C–H stretches of methanesulfenic acid with 2 quanta

In methanesulfenic acid (SMILES CSO), with the dihedral C–S–O–H near 90°, take 3 C–H bonds that share their C atom, namely those of the CH₃ group, and no other motion. With Δrᵢ a bond's extension and Morse parameters a = (1.95, 1.96, 1.93) Å⁻¹, let xᵢ = aᵢΔrᵢ ∈ ℝ, pᵢ = −i∂/∂xᵢ and yᵢ = 1 − exp(−xᵢ). Masses, angles and B3LYP/def2-SVP force constants, rounded, give in cm⁻¹

H = 68.9p₁² + 69.7p₂² + 67.5p₃² − 3.69p₁p₂ − 3.44p₁p₃ − 3.43p₂p₃ + 35200y₁² + 34500y₂² + 35800y₃² + 330y₁y₂ + 110y₁y₃ + 180y₂y₃.

With eigenvalues E₀ ≤ E₁ ≤ … counted by multiplicity, enclose the cluster E₄ to E₉, in which the bonds share 2 quanta. All claims are about this model, not about experiment.

Bounds, including derived ones and the highest Ritz value, are rounded outwards (lower ones down, upper ones up), and the fraction paid for each cross term is rounded up. Percentages come from the printed numbers.

Uncoupled, the Morse levels are 3114.662(v + ½) − 68.9(v + ½)² for bond 1, 3101.387(v + ½) − 69.7(v + ½)² for bond 2 and 3109.019(v + ½) − 67.5(v + ½)² for bond 3. In products of those states the cluster's diagonal energies are 10428.1 for |200⟩; 10551.8 for |110⟩; 10563.1 for |101⟩; 10396.9 for |020⟩; 10548.5 for |011⟩; 10424.9 for |002⟩. Moving one quantum gives elements such as ⟨200|H|110⟩ = −43.3, ⟨200|H|101⟩ = −46.9, ⟨110|H|101⟩ = −32.5, ⟨110|H|011⟩ = −34.4 and ⟨101|H|011⟩ = −31.7; for harmonic bonds 1 and 2 with a single quantum it would be −1.845·22.42 + 165/22.42 = −34.0, where 22.42 is the geometric mean of √(35200/68.9) and √(34500/69.7). The eigenvalues of this block are the usual local-mode estimate, and are not bounds.

To count levels, pay for each cross term out of its two squares (2|ab| ≤ a² + b²). That leaves (0.947, 0.947, 0.948) of the pᵢ² terms and (0.993, 0.992, 0.995) of the yᵢ² terms, so H is at least a sum of Morse oscillators with levels 3020.373(v + ½) − 65.2483(v + ½)² for bond 1, 3005.985(v + ½) − 66.0059(v + ½)² for bond 2 and 3019.528(v + ½) − 63.99(v + ½)² for bond 3. It gives E₄ ≥ 10090, which is 258 too low. But it has just 10 states with at most 2 quanta, and the lowest of the others, |030⟩, proves E₁₀ ≥ 12700.

That is 2097 above the highest Ritz value in those 10 products, 10602.93, so Temple's inequality, with that Ritz vector's variance, gives E₉ ≥ 10598.35. For the other levels it would divide by spacings inside the cluster. Lehmann's method needs only the outer gap: if (H − λ)(H − 12700) is negative on a j-dimensional space, then E_(10−j) > λ. The table gives the distance between Lehmann's and Ritz's bounds before rounding, for three levels and for the widest in the cluster, which is also given relative to the cluster's spread of 253.

quanta in the basis | functions | E₀ | E₄ | E₉ | widest | widest/spread | time
≤ 2 | 10 | 0.063 | 8.5 | 4.6 | 8.5 | 3.4% | 60 ms
≤ 4 | 35 | 0.00055 | 1.3 | 0.58 | 1.3 | 0.51% | 70 ms
≤ 6 | 84 | 1.0×10⁻⁵ | 0.016 | 0.010 | 0.016 | 0.0063% | 100 ms
≤ 8 | 165 | 5.7×10⁻⁷ | 0.00044 | 0.00026 | 0.00044 | 0.00017% | 400 ms

The best enclosures are 4610.37327 ≤ E₀ ≤ 4610.37328 and the following. The last column is the Ritz state's weight on products with all quanta in one bond, uncertified.

level | enclosure | block's eigenvalue | which is | weight
E₄ | [10348.1732, 10348.1737] | 10351.33 | too high | 0.71
E₅ | [10396.9823, 10396.9828] | 10399.43 | too high | 0.92
E₆ | [10414.2789, 10414.2794] | 10416.64 | too high | 0.93
E₇ | [10545.2717, 10545.2722] | 10547.10 | too high | 0.30
E₈ | [10594.1784, 10594.1788] | 10595.83 | too high | 0.07
E₉ | [10601.2716, 10601.2720] | 10602.92 | too high | 0.06

The same calculation encloses the lower clusters. The lowest 3 levels of a cluster span [106.04, 106.05] with 1 quantum and [66.105, 66.107] with 2. So for these C–H bonds the span provably shrinks from 1 to 2 quanta.

Gaps and ratios use the printed bounds unless stated. Intermediate decimals and uncertified values are each rounded from full precision.